Bosons with three-body repulsion on the trellis lattice at fixed chemical potential: moment bootstrap

Each site of the infinite trellis lattice (the 3.3.3.4.4 tiling, of ladders joined by zigzag bonds) holds any number of bosons, n = b†b. A site has 2 leg bonds, 1 rung bond and 2 zigzag bonds.
H = −Σ_leg (b_i†b_j + h.c.) − 3 Σ_rung (b_i†b_j + h.c.) − 2 Σ_zigzag (b_i†b_j + h.c.) + 4 Σ n_i(n_i − 1) + (8/3) Σ n_i(n_i − 1)(n_i − 2).
Bound e, the lowest energy per site over all particle numbers.

Bounds and proved ranges are rounded outwards (lower ends down, upper ends up). Gaps come from the rounded bounds.

For a first lower bound, dropping (b_i − b_j)†(b_i − b_j) ≥ 0 from every bond leaves 4n(n − 1) + (8/3)n(n − 1)(n − 2) − 9n on each site. For n = 0, 1, 2, … this convex function starts 0, −9, −10, 13, 76, so e ≥ −10.

Trial states give the upper bounds −5.59 from a mean-field product with ⟨n⟩ = 1.10 and |⟨b⟩| = 0.98; −5.69 from a product of clusters of 4 sites.

The bootstrap works with the moments of a large periodic lattice's ground state, which stays a ground state when averaged over the space group, complex conjugation and the global phase. Let 1 be a neighbour of site 0 across a leg bond, 2 be a neighbour across a rung bond and 3 be a neighbour across a zigzag bond, and average over the choices. Then
e = 4⟨b†²b²⟩ + (8/3)⟨b†³b³⟩ − 2⟨b₀†b₁⟩ − 3⟨b₀†b₂⟩ − 4⟨b₀†b₃⟩.
Minimizing this under constraints that the ground state obeys gives a lower bound. For any operators O, the matrix ⟨O†O′⟩ is positive (positivity), and ⟨[H, O]⟩ = 0 (stationarity). As no O can lower the energy, the matrix G(O, O′) = ½⟨O†[H, O′] + O′†[H, O]⟩ is positive too (stability). For example,
G(b, b) = −8⟨b†²b²⟩ − 8⟨b†³b³⟩ + 2⟨b₀†b₁⟩ + 3⟨b₀†b₂⟩ + 4⟨b₀†b₃⟩
G(b†, b†) = 16⟨n⟩ + 32⟨b†²b²⟩ + 8⟨b†³b³⟩ − 2⟨b₀†b₁⟩ − 3⟨b₀†b₂⟩ − 4⟨b₀†b₃⟩
G(n, n) = 2⟨b₀†b₁⟩ + 3⟨b₀†b₂⟩ + 4⟨b₀†b₃⟩
G(b², b²) = −8⟨b†²b²⟩ − 32⟨b†³b³⟩ − 16⟨b†⁴b⁴⟩ + 4⟨b₀†²b₀b₁⟩ + 6⟨b₀†²b₀b₂⟩ + 8⟨b₀†²b₀b₃⟩
G(b†b², b†b²) = −8⟨b†²b²⟩ − 56⟨b†³b³⟩ − 48⟨b†⁴b⁴⟩ − 8⟨b†⁵b⁵⟩ + 4⟨b₀†²b₀b₁⟩ + 6⟨b₀†²b₀b₂⟩ + 8⟨b₀†²b₀b₃⟩ + 2⟨b₀†³b₀²b₁⟩ + 3⟨b₀†³b₀²b₂⟩ + 4⟨b₀†³b₀²b₃⟩
G(b†², b†²) = 16 + 224⟨n⟩ + 392⟨b†²b²⟩ + 160⟨b†³b³⟩ + 16⟨b†⁴b⁴⟩ − 8⟨b₀†b₁⟩ − 12⟨b₀†b₂⟩ − 16⟨b₀†b₃⟩ − 4⟨b₀†²b₀b₁⟩ − 6⟨b₀†²b₀b₂⟩ − 8⟨b₀†²b₀b₃⟩
G(b, b†b²) = −8⟨b†²b²⟩ − 24⟨b†³b³⟩ − 8⟨b†⁴b⁴⟩ + 2⟨b₀†²b₀b₁⟩ + 3⟨b₀†²b₀b₂⟩ + 4⟨b₀†²b₀b₃⟩

The first rung is positivity for the operators 1, b₀², b₀³, and b, b† and n on site 0 and its 5 neighbours. Later rungs add stationarity and stability, which grow with the moments in use, and these groups of operators with their adjoints (not counting any that the first rung has):
hops (10 operators): b_i†b_j, n_j on bonds at site 0
far (20 operators): b within two steps
cubics (52 operators): b_i, n_i b_i, n_i b_j, b_i†b_j² on the hops' bonds
pairs (21 operators): b_i², b_i b_j there
quartics (31 operators): b_i†²b_i², b_i†²b_i b_j, n_i n_j there
integers: ⟨O†(n₀ − m)(n₀ − m − 1)O′⟩ is positive, for m = 0…3 and O of degree 2 or less
Each dual certificate is checked in interval arithmetic. Its residual is controlled by a priori bounds ⟨b†ᵏbᵏ⟩ ≤ 2.2, 2.4, 3.7, 6.3, … for k = 1, 2, …, which follow from G(bᵏ, bᵏ) ≥ 0.

Each row keeps the earlier constraints. Where there was a choice, the first column shows the gap that each candidate would leave, and the best was taken. Gaps to −5.69 are relative to the size of the best trial state's hopping energy, which is 8.70.
gap if added | added | moments | largest matrix | e ≥ | gap | seconds (other candidates excluded)
– | first rung | 17 | 7 | −10.57 | 56% | 0.02
– | stationarity and stability | 40 | 7 | −10.57 | 56% | 0.04
hops 20%, far 56%, cubics 7.8%, pairs 56%, quartics 50%, integers 49%* | cubics | 177 | 32 | −6.37 | 7.8% | 0.1
hops 7.7%, far 6.6%, pairs 7.8%, quartics 7.8%, integers 7.8% | far | 294 | 42 | −6.26 | 6.6% | 0.2
hops 6.4%, pairs 6.6%, quartics 6.4%, integers 6.6% | hops | 391 | 42 | −6.25 | 6.4% | 0.3
pairs 6.4%, quartics 6.0%, integers 6.1% | quartics | 670 | 48 | −6.21 | 6.0% | 0.9
pairs 6.0%, integers 5.4% | integers | 670 | 48 | −6.16 | 5.4% | 0.9
– | pairs | 749 | 48 | −6.16 | 5.4% | 2
The last rung has 43 stationarity equations. Its gap is 7.4% without cubics, 6.6% without far, 6.3% without hops, 6.1% without stability, 6.1% without quartics, 6.0% without integers and still 5.4% without pairs or without stationarity. An asterisk means that the solver stalled short of the optimum, and the entry is the best that was certified with those constraints or some of them.

Some optimal moments of the first and last rungs follow. They are uncertified, and quantities at an optimum use their unrounded values. Extremizing a moment on the last rung, with the energy held below the best trial state's, proves a range for it. A dash marks a first-rung moment that isn't in e.
moment | first rung | last rung | proved range
⟨n⟩ | 1.62 | 1.16 | 0.87 to 1.33
⟨b†²b²⟩ | 1.02 | 0.69 | 0.34 to 0.93
⟨b₀†b₁⟩ | 1.62 | 1.00 | 0.72 to 1.12
⟨b₀†b₂⟩ | 1.62 | 1.04 | 0.77 to 1.18
⟨b₀†b₃⟩ | 1.62 | 1.02 | 0.78 to 1.13
⟨n₀n₁⟩ | – | 1.28 | 0.68 to 1.74
⟨b†³b³⟩ | 0.00 | 0.12 | 0.02 to 0.30
The bounds leave open whether the density is exactly 1. In all, −6.16 ≤ e ≤ −5.69. Fitted to the last rung's moments, the operator A ≈ b₀ + 0.18n₀b₀ − 0.16 Σ_leg b_j − 0.34 Σ_rung b_j − 0.37 Σ_zigzag b_j + 0.059n₀ Σ_leg b_j + 0.048n₀ Σ_rung b_j + 0.12n₀ Σ_zigzag b_j − 0.036 Σ_leg n_j b_j + 0.0004 Σ_rung n_j b_j − 0.075 Σ_zigzag n_j b_j has ⟨A†A⟩ = 0.0045 before rounding, against 1.2 for its first term alone, so its square is a nearly tight constraint.

With stationarity, stability, cubics, far and hops added, at other chemical potentials:
coefficient of Σ n | e ≥ | trial state's e | ⟨n⟩
4 | −2.31 | −1.97 | 0.51 to 0.99
2 | −4.09 | −3.64 | 0.69 to 1.21
−2 | −8.74 | −8.08 | 1.00 to 1.54
−4 | −11.51 | −10.76 | 1.13 to 1.67